An exciton in one subband of a thick well in a magnetic field

The attraction v is the mean of 1/√(r² + z²) over a Gaussian separation z with standard deviation w = 1. In excitonic units the relative motion in the continuum plane has H = −½∇² + V, with V = −v + 0.125r² for equal masses and zero pseudomomentum in a field B = 1. Enclose E, the lowest level with angular momentum m = 3.

Bounds are rounded outwards (lower ones down, upper ones up), and coefficients so as to lower each tangent and raise the parabola. Gaps and percentages come from the printed numbers.

On radial functions, with measure r dr, H = −½(d²/dr² + (1/r)d/dr) + 4.5/r² + V. Near 0, v ≈ 0.7979 ln(2.119/r), and far out v ≈ 1/r − 0.5/r³. Since V ≥ −1/r, the Coulomb level with no nodes, n = 7/2, gives E ≥ −1²/(2·3.5²) = −2/49. V is convex in 1/r, so it lies above its tangent at r = 2.6, 2.499 − 5.243/r. Hence E ≥ 2.499 − 5.243²/(2·3.5²) ≥ 1.376. V is concave in r², so it lies below the parabola −0.508 + 0.1468r² that touches at r = 2.7. Its frequency is ω = √0.2936, so E ≤ −0.508 + 4ω ≤ 1.66.

The positive function ψ = r³ (r + 48)^(1200) exp(−25.13r) has
  Hψ/ψ = V − 315.75845 + 0.455/r + 30243.5/(r + 48) − 719400/(r + 48)².
Interval arithmetic shows that this exceeds 1.61 everywhere, so by Barta's theorem E does too.
Some values, each from the unrounded v:
r | r·v | V | tangent | parabola | Hψ/ψ
0.08 | 0.209 | −2.62 | −63.0 | −0.507 | 5.13
0.3 | 0.479 | −1.58 | −15.0 | −0.495 | 1.96
0.7 | 0.703 | −0.943 | −4.99 | −0.436 | 1.64
1 | 0.790 | −0.665 | −2.74 | −0.361 | 1.62
2 | 0.913 | 0.0434 | −0.123 | 0.0792 | 1.62
3 | 0.954 | 0.807 | 0.751 | 0.813 | 1.62
4 | 0.972 | 1.76 | 1.19 | 1.84 | 1.67
7 | 0.990 | 5.98 | 1.75 | 6.69 | 2.35
10 | 0.995 | 12.4 | 1.97 | 14.2 | 4.27

Temple's E ≥ ⟨H⟩ − variance/(ρ − ⟨H⟩) needs a floor ρ under all but one level of m = 3. The tangent at r = 2.9, with n = 9/2, gives 3.125 − 6.969²/(2·4.5²) ≥ 1.925. Counting nodes in a staircase below V gives ρ = 2.61. The trial φ = r³ (1 + 1.8r)exp(−1.8r) has Hφ = r³ (12.96 − 2.916r)exp(−1.8r) + Vφ, so ⟨H⟩ ≈ 1.080000 − 0.384861 + 0.990226 = 1.685365, the first term being kinetic, with variance 0.137. Subtracting 0.137/0.925 gives E ≥ 1.53.

Lehmann's and Ritz's bounds from r³ (1 + αr)exp(−αr), with a geometric sequence of α chosen afresh in each row. The moments (uncertified) are Ritz's, and the variance is that of the mixture with the highest Temple bound. Gaps are relative to the last ⟨v⟩.
functions | first α | ratio | ⟨r⟩ | ⟨v⟩ | variance | lower | upper | gap/⟨v⟩ | seconds, given the α
1 | 1.8 | – | 2.67 | 0.385 | 0.14 | 1.53 | 1.69 | 0.42 | 0.007
2 | 2 | 1.3 | 2.68 | 0.377 | 0.049 | 1.598 | 1.649 | 0.13 | 0.007
3 | 2.3 | 1.2 | 2.64 | 0.380 | 0.019 | 1.616 | 1.634 | 0.047 | 0.009
5 | 2 | 1.2 | 2.62 | 0.381 | 0.011 | 1.6240 | 1.6288 | 0.013 | 0.01
8 | 2 | 1.2 | 2.63 | 0.380 | 0.0011 | 1.62727 | 1.62783 | 0.0015 | 0.02
12 | 0.9 | 1.2 | 2.63 | 0.380 | 3.1e-5 | 1.627663 | 1.627691 | 7.4e-5 | 0.02
17 | 0.5 | 1.2 | 2.63 | 0.380 | 1.0e-5 | 1.6276801 | 1.6276888 | 2.3e-5 | 0.03

So 1.6276801 ≤ E ≤ 1.6276888. Half of the variance comes from r < 2.7 with one function, and from r < 6.7 with 17. Relative to ⟨v⟩, the earlier lower bounds fall short of the best upper one by 439% (Coulomb), 66% (tangent) and 4.7% (Barta).

Some low levels:
m, level | tangent | parabola | lower | upper
0, 1 | −0.715 | −0.172 | −0.39091 | −0.39088
1, 1 | 0.2 | 0.5233 | 0.43963 | 0.43964
0, 2 | 0.2 | 1.1081 | 0.91168 | 0.91176
2, 1 | 0.819 | 1.1081 | 1.06121 | 1.06124
1, 2 | 0.819 | 1.66 | 1.53417 | 1.53435
0, 3 | 0.819 | 2.195 | 2.00823 | 2.00912
So 2p lies at least 0.472 below 2s.